Lowest level of an undecomino with repulsive, free and hard walls

· A B C D
E F G H ·
I J K · ·

In the union of these 11 unit squares, a particle has the energy ∫|∇ψ|² + ∮αψ², so that ∂ψ/∂n + αψ = 0 on the boundary. Here α = ∞ (hard, ψ = 0) along the top of E; α = 0 (free, or Neumann) along the top of ABCD and the bottom of H; and α = 0.5 on every other wall. Bound the lowest eigenvalue λ, in the continuum. Where is the coarse lower bound's slack?

Bounds are rounded outwards (lower ones down, upper ones up). Gaps come from the printed bounds.

Along a straight run of squares, the energy per unit probability is at least the lowest level of an interval with the same length and end coefficients.

direction | runs | length | α at the ends | level ≥
along x | ABCD, EFGH | 4 | 0.5, 0.5 | 0.185
along x | IJK | 3 | 0.5, 0.5 | 0.264
along y | AFJ, BGK | 3 | 0, 0.5 | 0.108
along y | CH | 2 | 0, 0 | 0
along y | D | 1 | 0, 0.5 | 0.426
along y | EI | 2 | 0.5, ∞ | 1.028

No square's two runs are cheaper than C's, so slicing gives λ ≥ 0.185.

From above, try a piecewise bilinear ψ with these corner values:

 ·  7 10 14 13  9
 0  0 10 13 11  7
 2  5  8 10 10  ·
 3  4  6  5  ·  ·

Summed over A to K, ∫|∇ψ|² = (376 + 76 + 28 + 120 + 96 + 316 + 76 + 34 + 28 + 52 + 84)/6 = 643/3 and ∫ψ² = (1816 + 5008 + 5866 + 3660 + 156 + 1336 + 3820 + 4372 + 454 + 1216 + 1932)/36 = 7409/9. The integral of ψ² is 1222/3 where α = 0.5. So λ ≤ 3762/7409 ≤ 0.5078.

Hersch's method gives each shared edge its own number p, and adds p∫ψ² over that edge to the energy on one side and −p∫ψ² on the other, which changes nothing in total. Each square then separates into intervals with these Robin coefficients at their ends (α at walls), and λ is at least the lowest square's level. The table gives each interval's two coefficients and its ground state, with rounded constants and coordinates measured within the square, and adds up the exact levels, each rounded down.

square | x ends: ground state | y ends: ground state | level ≥
A | (0.5, −0.25): cos(0.340x − 0.97) | (0.3, 0): cos(0.522(1−y)) | 0.115 + 0.272 = 0.387
B | (0.25, 0.05): cos(0.533x − 0.44) | (0.11, 0): cos(0.326(1−y)) | 0.283 + 0.106 = 0.389
C | (−0.05, 0.36): cos(0.514x + 0.097) | (0.13, 0): cos(0.353(1−y)) | 0.264 + 0.124 = 0.388
D | (−0.36, 0.5): sinh(0.196(1−x) + 0.41) | (0.5, 0): cos(0.653(1−y)) | −0.039 + 0.426 = 0.387
E | (0.5, −1.3): cosh(1.38x + 0.38) | (−0.08, ∞): sin(1.52(1−y)) | −1.903 + 2.304 = 0.401
F | (1.3, −0.21): sin(0.770x + 0.53) | (0.15, −0.3): cosh(0.453y + 0.34) | 0.592 − 0.206 = 0.386
G | (0.21, −0.09): cos(0.312x − 0.59) | (0.49, −0.11): cos(0.537y − 0.74) | 0.097 + 0.288 = 0.385
H | (0.09, 0.5): cos(0.726x − 0.12) | (0, −0.13): cosh(0.369y) | 0.527 − 0.136 = 0.391
I | (0.5, −0.42): sinh(0.356x + 0.89) | (0.5, 0.08): cos(0.719y − 0.61) | −0.127 + 0.516 = 0.389
J | (0.42, −0.18): cos(0.390x − 0.82) | (0.5, −0.15): cos(0.496y − 0.79) | 0.152 + 0.245 = 0.397
K | (0.18, 0.5): cos(0.789x − 0.22) | (0.5, −0.49): sinh(0.484y + 2.1) | 0.622 − 0.235 = 0.387

Hence λ ≥ 0.385, set by G. Subdividing tightens this. Each row below uses the optimal p on its grid for the lower bound, and Rayleigh–Ritz with piecewise biquadratic functions for the upper one. Graded parts grow as 1:3:5:… from both ends.

parts per side | numbers p | functions | lower | upper | gap/upper | time
1 | 14 | 58 | 0.389 | 0.456 | 15% | 8 ms
2 equal | 72 | 204 | 0.402 | 0.446 | 9.9% | 20 ms
4 graded | 320 | 760 | 0.417 | 0.437 | 4.6% | 30 ms
8 graded | 1344 | 2928 | 0.4246 | 0.4330 | 1.9% | 0.1 s
16 graded | 5504 | 11488 | 0.4282 | 0.4317 | 0.81% | 0.5 s

With undivided squares, the best p makes all 11 levels equal, and their Lagrange multipliers act as probabilities. On the best trial state the 11 inequalities have a total slack of 0.4317 − 0.389 ≈ 0.043. The shares, uncertified, are:

square | multiplier | trial probability | slack
C | 15.8% | 17.5% | 1.2%
B | 17.3% | 17.4% | 2.1%
H | 13.4% | 13.9% | 3.0%
G | 12.9% | 12.9% | 2.5%
D | 8.5% | 10.0% | 0.8%
A | 11.2% | 9.1% | 34.7%
F | 7.2% | 6.1% | 33.3%
K | 5.7% | 6.1% | 4.0%
J | 4.6% | 4.3% | 1.4%
I | 2.2% | 1.7% | 0.9%
E | 1.2% | 0.9% | 16.1%
sum as rounded | 100.0% | 99.9% | 100.0%